Ground state of a quantum graph with one independent loop and five Dirichlet ends

The wires are AB, FG, FH, KL, JO of length 1; BC, BD, EF, EG, HI, HO of length 2; BE, GJ, IK, IO, JO, KO of length 4. On each, the Hamiltonian is −d²/dx². At an end marked O, ψ = 0. At the vertices A to L, ψ is continuous and its outgoing slopes add up to zero. Bound the lowest level λ₁.

Bounds are rounded outwards (lower ones down, upper ones up), and the tabulated energies are rounded up. Gaps come from the printed bounds.

The total length is 41, and cutting AB, BC, BD, BE or KL would isolate a part from O, so rearrangement onto an interval with one free end gives λ₁ ≥ π²/6724 ≥ 0.00146.

The torsion function w solves −w″ = 1. Its vertex values, named after the vertices, obey Σ(own − neighbour's)/ℓ = Σℓ/2, summed over a vertex's wires, of lengths ℓ:

2A − 2B = 1
−4A + 9B − 2C − 2D − E = 18
−B + C = 2
−B + D = 2
−B + 5E − 2F − 2G = 16
−E + 5F − 2G − 2H = 4
−2E − 4F + 7G − J = 14
−2F + 4H − I = 5
−2H + 4I − K = 20
−G + 6J = 18
−I + 6K − 4L = 18
−2K + 2L = 1

So (A, B, C, D, E, F, G, H, I, J, K, L) = (29502, 29302, 30102, 30102, 18102, 13316, 14088, 9351, 8772, 3548, 8386, 8586)/400.

wire | ℓ | w, with x from the first end | maximum | ∫w | ∫w²
AB | 1 | 14751/200 − x²/2 | 73.76 at A | 73.6 | 5415.27
BC | 2 | 14651/200 + 2x − x²/2 | 75.26 at C | 149.2 | 11127.55
BD | 2 | 14651/200 + 2x − x²/2 | 75.26 at D | 149.2 | 11127.55
BE | 4 | 14651/200 − 5x − x²/2 | 73.26 at B | 242.4 | 14946.54
EF | 2 | 9051/200 − 1993x/400 − x²/2 | 45.26 at E | 79.2 | 3161.15
EG | 2 | 9051/200 − 1607x/400 − x²/2 | 45.26 at E | 81.1 | 3308.81
FG | 1 | 3329/100 + 243x/100 − x²/2 | 35.22 at G | 34.3 | 1179.43
FH | 1 | 3329/100 − 753x/80 − x²/2 | 33.29 at F | 28.4 | 815.72
GJ | 4 | 1761/50 − 367x/80 − x²/2 | 35.22 at G | 93.5 | 2419.05
HI | 2 | 9351/400 + 221x/800 − x²/2 | 23.42 at x = 221/800 | 46.0 | 1057.21
IK | 4 | 2193/100 + 1407x/800 − x²/2 | 23.48 at x = 1407/800 | 91.1 | 2077.60
KL | 1 | 4193/200 + x − x²/2 | 21.47 at L | 21.3 | 453.64
HO | 2 | 9351/400 − 8551x/800 − x²/2 | 23.38 at H | 24.0 | 380.19
IO | 4 | 2193/100 − 1393x/400 − x²/2 | 21.93 at I | 49.2 | 766.73
JO | 1 | 887/100 − 837x/100 − x²/2 | 8.870 at J | 4.5 | 26.97
JO | 4 | 887/100 − 87x/400 − x²/2 | 8.870 at J | 23.1 | 160.74
KO | 4 | 4193/200 − 2593x/800 − x²/2 | 20.97 at K | 47.3 | 706.39

For a positive function, the least value of −w″/w is a lower bound (Barta), so λ₁ ≥ 1/max w ≥ 0.01328. As a trial state, w gives λ₁ ≤ ∫w/∫w² ≈ 1237.4/59131, at most 0.02093.

A bound on λ₂ comes from the trace of the Green function. Between vertices it is the inverse R of the conductance matrix, and 200R has the lower triangle

A: 1524
B: 1324 1324
C: 1324 1324 1724
D: 1324 1324 1324 1724
E: 524 524 524 524 524
F: 312 312 312 312 312 336
G: 336 336 336 336 336 288 384
H: 182 182 182 182 182 196 168 231
I: 104 104 104 104 104 112 96 132 304
J: 56 56 56 56 56 48 64 28 16 144
K: 52 52 52 52 52 56 48 66 152 8 476
L: 52 52 52 52 52 56 48 66 152 8 476 676

Setting ψ = 0 at all vertices lowers no level, and reduces Σ1/λₙ by T = Σℓ(Rᵤᵤ + Rᵤᵥ + Rᵥᵥ)/3 = (4172 + 8744 + 8744 + 9488 + 2344 + 2488 + 1008 + 763 + 2368 + 1334 + 3728 + 1628 + 462 + 1216 + 144 + 576 + 1904)/600 = 17037/200. It leaves the lowest levels π²/16 and π²/16. So 1/λ₁ ≤ T + 16/π², or λ₁ ≥ 0.01151, and 1/λ₂ ≤ T + 32/π² − 1/0.02093, or λ₂ ≥ 0.0246.

With more digits, the energy of w is 1237.405/59130.53 ≈ 0.0209267, and its variance is 41/59130.53 − 0.0209267² ≈ 0.0002555. Temple's bound is 0.0209267 − 0.0002555/(0.0246 − 0.0209267), which leaves nothing. Each further step solves −v″ = w and replaces w by v. The table gives its energy and variance, and Temple's bound both with λ₂ ≥ 0.0246 and with λ₂ ≥ 0.0731, which an exact count of levels proves.

step | upper | variance | lower, with 0.0246 | with 0.0731 | smaller gap/upper | time so far
1 | 0.02093 | 0.0002555 | no bound | 0.01603 | 23% | <1 ms
2 | 0.018373 | 8.96×10⁻⁶ | 0.01693 | 0.01820 | 0.94% | 3 ms
3 | 0.0182231 | 5.39×10⁻⁷ | 0.0181385 | 0.0182132 | 0.054% | 5 ms
4 | 0.01821390 | 3.31×10⁻⁸ | 0.01820871 | 0.01821329 | 0.0033% | 8 ms